Bounds on the magnetization curve of the spin-1/2 Heisenberg antiferromagnet on a bond-depleted kagome lattice, J = (2/3, 1, 3/4, 1)

Spins 1/2 sit on an infinite kagome lattice with 2/9 of its bonds removed. Its 2D cell has nine sites (A1, A2, B, C1 to C4, D1, D2), and D2(−1,0) is D2 shifted by (−1,0) cells. Each cell's 14 bonds form four symmetry classes:
class 1, J₁ = 2/3: A1–D1, A1–D2, A2–D1, A2–D2(−1,0) (making chains)
class 2, J₂ = 1: B–C1, B–C2, B–C3, B–C4 (making four-arm stars)
class 3, J₃ = 3/4: A1–C1, A1–C4(1,−1), A2–C2(0,−1), A2–C3 (making three-site paths)
class 4, J₄ = 1: C1–C2, C3–C4 (making dimers)
H = Σ J Sᵢ·Sⱼ − h Σ Sᶻᵢ counts each bond once, with ħ = 1. Bound the ground-state energy per site e at every h ≥ 0, and the field h* at which all spins become polarized.

Decimal bounds and ranges are rounded outwards (lower ends down, upper ends up). Gaps and the trial energy's size come from the rounded bounds.

Let c₁, c₂, c₃, c₄ be the mean of ⟨S·S⟩ over each class, and m that of ⟨Sᶻ⟩, which by site letter is m = (2/9)m(A) + (1/9)m(B) + (4/9)m(C) + (2/9)m(D). Then e = (8/27)c₁ + (4/9)c₂ + (1/3)c₃ + (2/9)c₄ − hm. A piece with total spin T has Tᶻ ≤ T, so any rising line under its levels, plotted against T, is an operator inequality in Tᶻ. Averaged over the piece's symmetry copies, it holds for these means in any state. S₁, S₂, … are a piece's spins as listed, and a sum of spins shares its letter with its quantum number.

The bond A1–D1 has levels −3/4, 1/4 at T = 0, 1, so c₁ ≥ max[−3/4, m(A) + m(D) − 3/4].
The bond B–C1 likewise gives c₂ ≥ max[−3/4, m(B) + m(C) − 3/4].
The bond A1–C1 likewise gives c₃ ≥ max[−3/4, m(A) + m(C) − 3/4].
The bond C1–C2 likewise gives c₄ ≥ max[−3/4, 2m(C) − 3/4].
(a) On the triangle {B, C1, C2}, T = S₁+S₂+S₃ gives S₁·S₂ + S₁·S₃ + S₂·S₃ = (1/2)T(T+1) − 9/8. Its lowest level for each T is −3/4, 3/4 at T = 1/2, 3/2, and Tᶻ averages to m(B) + 2m(C). So
  2c₂ + c₄ ≥ max[−3/4, (3/2)m(B) + 3m(C) − 3/2].
(b) On the four-arm star {A1, C1, D1, D2, C4(1,−1)}, K = S₂+S₃+S₄+S₅ and T = S₁+K give S₁·K = (1/2)T(T+1) − (1/2)K(K+1) − 3/8. Its lowest level for each T is −1, −3/2, 1 at T = 1/2, 3/2, 5/2, and Tᶻ averages to m(A) + 2m(C) + 2m(D). So
  2c₁ + 2c₃ ≥ max[−3/2, (5/2)m(A) + 5m(C) + 5m(D) − 21/4].
(c) On the bow tie {B, C1, C2, C3, C4}, K = S₂+S₃, L = S₄+S₅, M = K+L and T = S₁+M give S₁·M + S₄·S₅ + S₂·S₃ = (1/2)T(T+1) − (1/2)M(M+1) + (1/2)L(L+1) + (1/2)K(K+1) − 15/8. Its lowest level for each T is −3/2, −1, 3/2 at T = 1/2, 3/2, 5/2, and Tᶻ averages to m(B) + 4m(C). So
  4c₂ + 2c₄ ≥ max[−3/2, (1/2)m(B) + 2m(C) − 7/4, (5/2)m(B) + 10m(C) − 19/4].

Minimizing e under these, with c₁ ≤ 1/4, c₂ ≤ 1/4, c₃ ≤ 1/4, c₄ ≤ 1/4, |m(A)| ≤ 1/2, |m(B)| ≤ 1/2, |m(C)| ≤ 1/2 and |m(D)| ≤ 1/2, gives a broken line:
h | optimal c₁, c₂, c₃, c₄ | optimal m(A), m(B), m(C), m(D) | e ≥
0 to 1/6 | 0, 0, −3/4, −3/4 | 0, 1/2, 0, 1/2 | −5/12 − (1/6)h
1/6 to 41/42 | −1/8, 0, −5/8, −3/4 | 1/8, 1/2, 0, 1/2 | −89/216 − (7/36)h
41/42 to 233/96 | −1/4, −7/40, −1/2, −1/4 | 0, 1/10, 1/4, 1/2 | −101/270 − (7/30)h
233/96 to 133/48 | 1/12, −7/24, 0, 1/12 | 1/3, −1/6, 5/12, 1/2 | −7/81 − (19/54)h
above 133/48 | 1/4, 1/4, 1/4, 1/4 | 1/2, 1/2, 1/2, 1/2 | 35/108 − (1/2)h
As e is concave in h, and its slope is at least −1/2, only the corners need proof, each by a positive combination of the inequalities:
  h = 0: e = (1/27)c₃ + (2/9)(2c₂ + c₄) + (8/27)(c₁ + c₃) ≥ −1/36 − 1/6 − 2/9 = −5/12
  h = 1/6: e = (1/27)(−m(D)) + (1/27)(c₃ − m(A) − m(C)) + (17/81)(2c₂ + c₄) + (1/162)(4c₂ + 2c₄ − 3m(B) − 6m(C)) + (8/27)(c₁ + c₃) ≥ −1/54 − 1/36 − 17/108 − 1/54 − 2/9 = −4/9
  h = 41/42: e = (8/63)(−m(D)) + (17/189)(c₁ − m(A) − m(D)) + (8/63)(c₃ − m(A) − m(C)) + (4/189)(4c₂ + 2c₄ − 3m(B) − 6m(C)) + (13/63)(c₁ + c₃) + (17/378)(8c₂ + 4c₄ − m(B) − 4m(C)) ≥ −4/63 − 17/252 − 2/21 − 4/63 − 13/84 − 17/108 = −65/108
  h = 233/96: e = (1/16)(−m(D)) + (19/108)(c₁ − m(A) − m(D)) + (23/108)(c₃ − m(A) − m(C)) + (37/432)(4c₂ + 2c₄ − 3m(B) − 6m(C)) + (13/432)(4c₁ + 4c₃ − 5m(A) − 10m(C) − 10m(D)) + (11/864)(8c₂ + 4c₄ − m(B) − 4m(C)) ≥ −1/32 − 19/144 − 23/144 − 37/144 − 91/288 − 77/1728 = −1625/1728
  h = 133/48: e = (7/24)(−m(D)) + (5/18)(c₁ − m(A) − m(D)) + (17/54)(c₃ − m(A) − m(C)) + (13/216)(4c₂ + 2c₄ − 3m(B) − 6m(C)) + (1/216)(4c₁ + 4c₃ − 5m(A) − 10m(C) − 10m(D)) + (11/432)(8c₂ + 4c₄ − 5m(B) − 20m(C)) ≥ −7/48 − 5/24 − 17/72 − 13/72 − 7/144 − 209/864 = −917/864

Trial states give upper bounds. In the cone state the spins have azimuth 0° at A1, 0° at A2, 60° at B, 180° at C1, 300° at C2, 180° at C3, 300° at C4, 180° at D1, 180° at D2, advancing by 0° and 120° per cell along the axes, and one polar angle θ. So e ≤ −(13/54) sin²θ + (35/108) cos²θ − (1/2)h cos θ, which is least at cos θ = (27/61)h, up to 1.
State 1 has A1, A2 and B down and the rest up: c₁ = −1/4, c₂ = −1/4, c₃ = −1/4, c₄ = 1/4 and m = 1/6, so e ≤ −23/108 − (1/6)h.
State 2 has each class-4 bond at its lowest level with T = Tᶻ = 0, and the other spins up: c₁ = 1/4, c₂ = 0, c₃ = 0, c₄ = −3/4 and m = 5/18, so e ≤ −5/54 − (5/18)h.
State 3 has all spins up: c₁ = 1/4, c₂ = 1/4, c₃ = 1/4, c₄ = 1/4 and m = 1/2, so e ≤ 35/108 − (1/2)h.

The pieces are added one at a time below. Gaps are relative to 0.240, the size of the trial energy at h = 0. The last column is what the inequalities allow once e is at most the trial energy, before that is rounded.
h | e ≥ from bonds | with (a) | with (b) | with (c) | e ≤ | gap | m over its saturated value
0 | −0.973 | −0.639 | −0.417 | −0.417 | −0.240 (cone) | 74% | ≤ 0.58
0.5 | −0.973 | −0.723 | −0.519 | −0.510 | −0.296 (state 1) | 89% | ≤ 0.67
1 | −0.973 | −0.806 | −0.630 | −0.608 | −0.379 (state 1) | 95% | ≤ 0.77
1.5 | −1.000 | −0.889 | −0.741 | −0.725 | −0.509 (state 2) | 90% | 0.12 to 0.87
2 | −1.084 | −0.973 | −0.852 | −0.841 | −0.683 (cone) | 66% | 0.26 to 0.99
2.5 | −1.167 | −1.056 | −0.982 | −0.967 | −0.925 (state 3) | 18% | 0.42 to 1.00

Above h = 133/48 the lower bound equals the polarized state's energy, so h* ≤ 133/48. The cone is lower than that state up to h = 61/27. Small tilts εu, with u = 2, 2, 9, −3, −3, −3, −3, −1, −1 on A1, A2, B, C1, C2, C3, C4, D1, D2, do better. As Σ(uᵢ − uⱼ)² is 36, 576, 100 and 0 by class, they change a cell's energy by ε²/2 times hΣSᵢuᵢ² − ΣJSᵢSⱼ(uᵢ − uⱼ)² = (127/2)h − 675/4, which is negative for h < 675/254. So 2.657 ≤ h* ≤ 2.771.